Chiral XY chain with a biquadratic coupling in the potential 0.6(1 − cos x)

An infinite classical chain has planar spins at angles xᵢ, and H = Σ [W(xᵢ₊₁ − xᵢ) + V(xᵢ)], with W(d) = 1 − cos(d − a) + 0.5(1 − cos 2d) and V(x) = 0.6(1 − cos x). Bound the least energy per site, E₀, over all configurations and mean twists, for a = 45°, 55°, 90°, 105°, 130° and 175°.

Bounds are rounded outwards (lower ones down, upper ones up) after allowing for numerical error, so even a round value can move by one in the last place. Gaps come from the printed bounds.

Give the link from x to y the energy W(y − x) + (V(x) + V(y))/2 + u(y) − u(x). For any bounded u the last two terms telescope, so the cheapest link bounds E₀ from below. The symmetry (x, y) → (−y, −x) allows an odd u, so take u = Σ bₘ sin mx, with m = 1 to n. A linear program chooses the bₘ, and interval arithmetic on a refined grid, with a bound on the curvature between its points, proves each minimum. By periodicity only |y − x − a| ≤ π matters.

For a = 45°, the trial state, from a search of periodic ones, has every x = 0°. It gives E₀ ≤ 0.29290, while states with mean steps of 51.4° and 60° lie 166% and 195% higher (such comparisons use unrounded energies, and omit rivals with periods over 7 sites, which can lie closer or slightly lower). With u = 0 a cheapest link runs from about −7° to 7°, and changes sin x by 0.24, which a chain cannot do on average. Percentages are relative to the upper bound.

n | bₘ | lower bound | gap
0 | – | 0.2058 | 30%
1 | 0.7 | 0.29288 | 0.0068%

For a = 55°, the trial state has every x = 0°. It gives E₀ ≤ 0.42643, while states with mean steps of 51.4° and 60° lie 79% and 99% higher. With u = 0 a cheapest link runs from about −9° to 9°, and changes sin x by 0.31.

n | bₘ | lower bound | gap
0 | – | 0.304 | 29%
1 | 0.8 | 0.42635 | 0.019%

For a = 90°, the trial state has every x = 0°. It gives E₀ ≤ 1.00001, while states with mean steps of 51.4° and 60° lie 1.2% and 2.1% higher. With u = 0 a cheapest link runs from about −14° to 14°, and changes sin x by 0.48. A step is skipped if the linear program's unrounded optimum gains under 0.1% on the step before.

n | bₘ | lower bound | gap
0 | – | 0.768 | 23%
1 | 0.3 | 0.887 | 11%
2 | 0.300, 0.256 | 0.99180 | 0.82%
3 | – | gains under 0.1% | –
5 | not listed | 0.99823 | 0.18%

For a = 105°, the trial state takes x = 0°, 24.5°, 180°, 335.5° and repeats 360° further on, a mean step of 90°. It gives E₀ ≤ 1.09842, while states with mean steps of 102.9° and 72° lie 0.30% and 1.0% higher. With u = 0 a cheapest link runs from about −73° to 73°, and changes sin x by 1.9.

n | bₘ | lower bound | gap
0 | – | 0.982 | 11%
1 | 0.09 | 1.0567 | 3.8%
2 | 0.084, 0.045 | 1.09354 | 0.44%
3 | 0.047, 0.042, 0.017 | 1.09540 | 0.27%
5 | not listed | 1.09807 | 0.032%

For a = 130°, the trial state has 11 relaxed values of x (not listed) and repeats 1800° further on, a mean step of 163.6°. It gives E₀ ≤ 0.83759, while states with mean steps of 154.3° and 180° lie 3.4% and 12% higher. With u = 0 a cheapest link runs from about −78° to 78°, and changes sin x by 2.0.

n | bₘ | lower bound | gap
0 | – | 0.7418 | 11%
1 | 0.044 | 0.82796 | 1.1%
2 | 0.043, 0.015 | 0.83575 | 0.22%
3 | 0.0432, 0.0158, 0.0010 | 0.83739 | 0.024%

For a = 175°, the trial state takes x = 87.1°, 272.9° and repeats 360° further on, a mean step of 180°. It gives E₀ ≤ 0.58877, while states with mean steps of 154.3° and 144° lie 36% and 50% higher. With u = 0 a cheapest link runs from about −86° to 86°, and changes sin x by 2.0.

n | bₘ | lower bound | gap
0 | – | 0.5787 | 1.7%
1 | 0.0044 | 0.58744 | 0.23%
2 | 0.0007, 0.0369 | 0.58867 | 0.017%

The lower bounds took 3 s.